Ground-state bootstrap of a circuit of five Josephson junctions on three islands

Superconducting islands 1, 2 and 3 and the ground, 0, are joined by the junctions 1–2, 1–3 (flux phase π), 2–0, 2–3 (flux phase π/2) and 3–0. A junction of the default area, 1, has capacitance C and Josephson energy 0.5, in units of e²/2C. A further capacitance 2C joins each of 1–0, 2–0 and 3–0. H = 4nᵀc⁻¹n + V, where c is the capacitance matrix in units of C, nⱼ = −i ∂/∂φⱼ counts Cooper pairs, with no cut-off, and
  V = −0.5 cos φ₂ − 0.5 cos φ₃ + 0.5 cos(φ₁ − φ₃) − 0.5 cos(φ₁ − φ₂) + 0.5 sin(φ₂ − φ₃).
Bound the ground energy E₀ on both sides.

Bounds, including derived ones, are rounded outwards (lower ones down, upper ones up). Gaps and growth factors come from the printed numbers.

Here c = [4, −1, −1; −1, 5, −1; −1, −1, 5], so the charging energy is (24n₁² + 12n₁n₂ + 12n₁n₃ + 19n₂² + 10n₂n₃ + 19n₃²)/21. The ground state is invariant under (φ₁, φ₂, φ₃) → (−φ₁ + π, −φ₃, −φ₂). For an angle θ, write i[H, θ] = 2κm with [θ, m] = i, and V′ = i[m, V]. The stationarity of m sin tθ is the recursion 2κt⟨m cos tθ m⟩ = ⟨V′ sin tθ⟩ − ½κt³⟨cos tθ⟩. For instance, at t = 1:
  θ = φ₁ − φ₃: κ = 31/21, m = (18n₁ + n₂ − 13n₃)/31, V′ = (sin φ₂ − 13 sin φ₃ − 31 sin(φ₁ − φ₃) + 17 sin(φ₁ − φ₂) + 14 cos(φ₂ − φ₃))/62
    ⟨m cos θ m⟩ = (−651 + 273⟨cos φ₁⟩ − 1922⟨cos(φ₁ − φ₃)⟩ + 294⟨sin(φ₁ − φ₂)⟩ + 357⟨cos(φ₂ − φ₃)⟩ − 21⟨cos(φ₁ + φ₂ − φ₃)⟩ − 273⟨cos(φ₁ − 2φ₃)⟩ + 21⟨cos(φ₁ − φ₂ − φ₃)⟩ + 651⟨cos(2φ₁ − 2φ₃)⟩ − 357⟨cos(2φ₁ − φ₂ − φ₃)⟩ + 294⟨sin(φ₁ + φ₂ − 2φ₃)⟩)/7688
  θ = φ₂: κ = 19/21, m = (6n₁ + 19n₂ + 5n₃)/19, V′ = (19 sin φ₂ + 5 sin φ₃ − sin(φ₁ − φ₃) − 13 sin(φ₁ − φ₂) + 14 cos(φ₂ − φ₃))/38
    ⟨m cos θ m⟩ = (399 + 273⟨cos φ₁⟩ − 722⟨cos φ₂⟩ + 294⟨sin φ₃⟩ − 399⟨cos 2φ₂⟩ − 105⟨cos(φ₂ + φ₃)⟩ + 105⟨cos(φ₂ − φ₃)⟩ + 21⟨cos(φ₁ + φ₂ − φ₃)⟩ − 21⟨cos(φ₁ − φ₂ − φ₃)⟩ − 273⟨cos(φ₁ − 2φ₂)⟩ + 294⟨sin(2φ₂ − φ₃)⟩)/2888

For a real periodic F, H is the local energy ε = (H exp F)/exp F plus a positive form in the operators ∂ⱼ − ∂ⱼF. Take
  F = 0.28 cos φ₂ + 0.28 cos φ₃ − 0.24 cos(φ₁ − φ₃) + 0.24 cos(φ₁ − φ₂) − 0.24 sin(φ₂ − φ₃)
  ∂₁F = 0.24 sin(φ₁ − φ₃) − 0.24 sin(φ₁ − φ₂)
  ∂₂F = −0.28 sin φ₂ + 0.24 sin(φ₁ − φ₂) − 0.24 cos(φ₂ − φ₃)
  ∂₃F = −0.28 sin φ₃ − 0.24 sin(φ₁ − φ₃) + 0.24 cos(φ₂ − φ₃)
  ε = (−5102 − 6475 cos φ₂ + 1176 sin φ₂ − 6475 cos φ₃ − 1176 sin φ₃ + 3825 cos(φ₁ − φ₃) + 1008 sin(φ₁ − φ₃) − 3825 cos(φ₁ − φ₂) + 1008 sin(φ₁ − φ₂) + 931 cos 2φ₂ + 490 cos(φ₂ + φ₃) + 734 cos(φ₂ − φ₃) + 4725 sin(φ₂ − φ₃) + 931 cos 2φ₃ − 84 cos(φ₁ + φ₂ − φ₃) − 1092 cos(φ₁ − 2φ₃) + 84 cos(φ₁ − φ₂ + φ₃) + 1092 cos(φ₁ − 2φ₂) − 1176 sin(2φ₂ − φ₃) − 1176 sin(φ₂ − 2φ₃) + 1116 cos(2φ₁ − 2φ₃) − 1224 cos(2φ₁ − φ₂ − φ₃) + 1116 cos(2φ₁ − 2φ₂) + 1008 sin(φ₁ + φ₂ − 2φ₃) + 1008 sin(φ₁ − 2φ₂ + φ₃) − 1008 cos(2φ₂ − 2φ₃))/26250
A sum of squares proves ε ≥ −0.83, so E₀ ≥ −0.83.

At level L, an operator O combines products of up to L of V's exponentials, and of up to L − 1 with one nⱼ. Every state has ⟨O†O⟩ ≥ 0, and the ground state is stationary and has ⟨O†[H, O]⟩ ≥ 0 too. The least and greatest ⟨H⟩ that they allow bound E₀, by exactly checked semidefinite duals. The gap is from the lower bound to the best trial energy, relative to the energy gained from V, −E₀ ≈ 0.475.

L | operators | lower, from ⟨O†O⟩ alone | lower | upper | gap | seconds
1 | 14 | −0.660 | −0.569 | none | 0.20 | 0.09
2 | 78 | −0.486 | −0.4768 | 0.375 | 0.0029 | 14

Trial states give E₀ ≤ −0.316 (a product state) and E₀ ≤ −0.4754 (all |nⱼ| ≤ 9). The bootstrap's upper bound can't pass about −0.30, the ground energy with n shifted by (0.5, 0.5, 0.5), whose commutators are the same. With constraints left out at level 2:

restriction | lower | distance from the best trial energy grows by
no product of two exponentials | −0.496 | ×15
no new operator uses φ₂ or φ₃ | −0.512 | ×26
no new operator uses φ₂ − φ₃ | −0.487 | ×8.3

The constraints bound other means too. The last two columns are uncertified.

mean of | certified at level 2, with ⟨H⟩ ≤ the trial energy | an optimum of ⟨O†O⟩ ≥ 0 at level 1 | product state
cos(φ₁ − φ₂) | [0.247, 0.273] | 0.33 | 0.062
cos φ₂ | [0.391, 0.422] | 0.44 | 0.49
sin(φ₂ − φ₃) | [−0.430, −0.379] | −0.49 | −0.26
n₁² | [0.078, 0.097] | 0.088 | 0.026

O = cos φ₂ + 0.7 sin φ₂ − cos φ₃ + 0.7 sin φ₃ + 0.1 cos(φ₁ − φ₃) − 0.1 sin(φ₁ − φ₃) + 0.1 cos(φ₁ − φ₂) + 0.1 sin(φ₁ − φ₂) has zero mean, ⟨O[H, O]⟩ ≤ 1.602 and ⟨O²⟩ ≥ 1.646, so E₁ − E₀ ≤ 0.974 (diagonalization gives 0.787). With a flux phase of 0 on junction 2–3 instead, level 2 and a trial state put E₀ in [−0.5013, −0.4999], lower by at least 0.0231. With a flux phase of π on junction 2–3 instead, level 2 and a trial state put E₀ in [−0.4256, −0.4245], higher by at least 0.0498. Second-order perturbation theory gives −0.5394, which is provably too low. The harmonic approximation min V + ½Σω, with min V ≈ −1.9142 and ω ≈ 0.800, 1.336, 1.509, gives −0.0917, which is provably too high.